Temple's inequality for a quadratic-plus-quartic potential in three dimensions

(a) A particle in three dimensions has H = −∇² + V with V = 2r⁴ + r²/2 (ħ²/2m = 1). E₀ is its lowest energy with angular momentum ℓ = 1. Enclose E₀ from the mean and variance of H in simple states, with a proved bound on the next level.
(b) As in (a), with V = 2r⁴ + 2r².

Bounds are rounded outwards (lower ones down, upper ones up), and energy variances are rounded up. Gaps and percentages come from the rounded numbers as printed.

(a) Writing ψ = rYf(r), with Y a spherical harmonic, makes f a radial function in 5 dimensions, with ∇²f = f″ + 4f′/r and weight r⁴.

Let E₁ be the next level in this sector. The harmonic potential V₀ = 9r² has levels eₙ = 3(4n + 5). Since
  V − V₀ + 73/8 = 2r⁴ − 17r²/2 + 73/8 = 2(r² − 17/8)² + 3/32 ≥ 0
min–max gives E₁ ≥ 27 − 73/8 = 143/8.

If E₁ ≥ ρ, then (H − E₀)(H − ρ) ≥ 0, so a state of mean energy η < ρ and variance σ² gives Temple's bounds η − σ²/(ρ − η) ≤ E₀ ≤ η. Take ρ = 143/8.

For f = φ = e^(−5r²/4), (H − 25/2)f = (2r⁴ − 23r²/4)φ. Averaging over the normalized φ², ⟨rⁿ⁺²⟩/⟨rⁿ⟩ = (n + 5)/5, so ⟨r²⟩ = 1, ⟨r⁴⟩ = 7/5, ⟨r⁶⟩ = 63/25 and ⟨r⁸⟩ = 693/125. Then
  (f, (H − 25/2)f) = ⟨2r⁴ − 23r²/4⟩ = 14/5 − 23/4 = −59/20
  ‖(H − 25/2)f‖² = ⟨4r⁸ − 23r⁶ + 529r⁴/16⟩ = 2772/125 − 1449/25 + 3703/80 = 21007/2000
so η = 25/2 − 59/20 = 191/20 and σ² = 21007/2000 − (59/20)² = 1801/1000. Thus E₀ ≥ 191/20 − (1801/1000)/(143/8 − 191/20) > 9.333.

So 9.333 ≤ E₀ ≤ 9.550, a gap of 2.3% of the height above the bottom of the well. Numerically (uncertified) E₀ ≈ 9.4772. On the same scale the lower bound misses it by 1.5%, and the upper by 0.77%. Weinstein's η − σ, which is first order in σ, gives only E₀ ≥ 8.207 for this state.

(b) The harmonic potential V₀ = 9r² has levels eₙ = 3(4n + 5). Since
  V − V₀ + 49/8 = 2r⁴ − 7r² + 49/8 = 2(r² − 7/4)² ≥ 0
min–max gives E₁ ≥ 27 − 49/8 = 167/8.

Take ρ = 167/8.

For f = φ = e^(−11r²/8), (H − 55/4)f = (2r⁴ − 89r²/16)φ. Averaging over the normalized φ², ⟨rⁿ⁺²⟩/⟨rⁿ⟩ = 2(n + 5)/11, so ⟨r²⟩ = 10/11, ⟨r⁴⟩ = 140/121, ⟨r⁶⟩ = 2520/1331 and ⟨r⁸⟩ = 5040/1331. Then
  (f, (H − 55/4)f) = ⟨2r⁴ − 89r²/16⟩ = 280/121 − 445/88 = −2655/968
  ‖(H − 55/4)f‖² = ⟨4r⁸ − 89r⁶/4 + 7921r⁴/256⟩ = 20160/1331 − 56070/1331 + 277235/7744 = 751345/85184
so η = 55/4 − 2655/968 = 10655/968 and σ² = 751345/85184 − (2655/968)² < 1.3. Thus E₀ ≥ 10655/968 − 1.3/(167/8 − 10655/968) > 10.875.

So 10.875 ≤ E₀ ≤ 11.008, a gap of 1.2% of the height above the bottom of the well. Numerically (uncertified) E₀ ≈ 10.9518. On the same scale the lower bound misses it by 0.70%, and the upper by 0.51%. Weinstein's η − σ, which is first order in σ, gives only E₀ ≥ 9.867 for this state.